First stop band for sound in a laminate of four layers

Longitudinal waves cross an infinite laminate of period 1, obeying −(p u′)′ = λ w u with λ = (2πν)². Its layers have thicknesses d = 0.1, 0.2, 0.3 and 0.4, moduli p = 2, 20, 1 and 4, and densities w = 12, 12, 8 and 8. Bound the frequencies ν₁ and ν₂ at the edges of the first gap.

Bounds are rounded outwards (lower ones down, upper ones up). Percentages come from the printed numbers, and those after “at least” are rounded down.

The edges are the two lowest antiperiodic eigenvalues λⱼ = 1/xⱼ, and by Hadamard's theorem the period's transfer matrix has (2 + tr T)/4 = Π(1 − λxⱼ). A layer with r = d/p, m = wd and φ² = λrm multiplies (u, pu′) by [[cos φ, r sin φ/φ], [−λm sin φ/φ, cos φ]]. The running product T is a power series with exact rational coefficients, shown here cut short and rounded:

through layer | r | m | T₁₁ | T₁₂ | T₂₁ | T₂₂
1 | 0.05 | 1.2 | 1 − 0.03λ + 0.00015λ² | 0.05 − 0.0005λ | −1.2λ + 0.012λ² | 1 − 0.03λ + 0.00015λ²
2 | 0.01 | 2.4 | 1 − 0.054λ + 0.000702λ² | 0.06 − 0.00144λ | −3.6λ + 0.108λ² | 1 − 0.162λ + 0.002214λ²
3 | 0.3 | 2.4 | 1 − 1.494λ + 0.203742λ² | 0.36 − 0.10764λ | −6λ + 1.8216λ² | 1 − 0.666λ + 0.10287λ²
4 | 0.1 | 3.2 | 1 − 2.254λ + 0.66121λ² | 0.46 − 0.23717λ | −9.2λ + 7.7331λ² | 1 − 1.978λ + 0.61958λ²

The full, unrounded product has
(2 + tr T)/4 ≈ 1 − 1.058 λ + 0.3201983 λ² − 0.03747022 λ³ + 0.002297455 λ⁴ − 8.640365×10⁻⁵ λ⁵ + …

The xⱼ are the Green's operator's eigenvalues, all positive, and Newton's identities give its traces sₙ = Σ xⱼⁿ:
s₁ = Σr Σm/4 = 0.46×9.2/4 = 1.058
s₂ ≈ 1.058 s₁ − 0.3201983 × 2 ≈ 0.4789674
s₃ ≈ 1.058 s₂ − 0.3201983 s₁ + 0.03747022 × 3 ≈ 0.2803884
s₄ ≈ 1.058 s₃ − 0.3201983 s₂ + 0.03747022 s₁ − 0.002297455 × 4 ≈ 0.1737401
s₅ ≈ 1.058 s₄ − 0.3201983 s₃ + 0.03747022 s₂ − 0.002297455 s₁ + 8.640365×10⁻⁵ × 5 ≈ 0.1099855

Since x₁ ≤ s₁, ν₁ ≥ 0.154 (Lyapunov, Krein). The ratio sₙ/sₙ₋₁ bounds x₁ from below, being a weighted mean of the xⱼ. Likewise the roots of (s₃ − xs₂)(s₅ − xs₄) = (s₄ − xs₃)² are Ritz values, and bound x₁ and x₂ from below. From these s₂ to s₅, x² − 0.862244x + 0.142020 ≈ 0, so x₁ ≥ 0.64051 and x₂ ≥ 0.221. Each leaves less of s₅ for the other: x₁⁵ + x₂⁵ ≤ s₅, with x₂ ≤ x₁, gives x₁ ≤ 0.64247 and x₂ ≤ 0.294. The exact traces confirm all four. Without rounding, in terms of ν = 1/(2π√x), and ending at other traces, against a true gap of about 0.119437 (uncertified, from the roots of 2 + tr T):

last trace | ν₁ | ν₂ | share of the gap proved
1 | ≥ 0.154 | ≥ 0.218 | none
2 | [0.191, 0.237] | ≥ 0.227 | none
3 | [0.196, 0.209] | ≥ 0.242 | 27.6%
4 | [0.1980, 0.2010] | [0.261, 0.483] | 50.2%
5 | [0.19856, 0.19887] | [0.293, 0.338] | 78.8%
6 | [0.198637, 0.198661] | [0.3117, 0.3215] | 94.6%
7 | [0.1986441, 0.1986459] | [0.3167, 0.3187] | 98.8%
8 | [0.1986446, 0.1986448] | [0.31782, 0.31820] | 99.8%
9 | [0.1986446, 0.1986447] | [0.318029, 0.318105] | 99.96%

Nine traces take 28 ms and forbid 0.1986447 < ν < 0.318029, a band 46% as wide as its central frequency. By their upper bounds, the two edges supply at least 60% and 23% of s₁, and 94% and 5.5% of s₃. The travel time is Σ√(rm) ≈ 0.2449 + 0.1549 + 0.8485 + 0.5657, so Bragg's condition gives ν ≈ 0.276, inside the gap.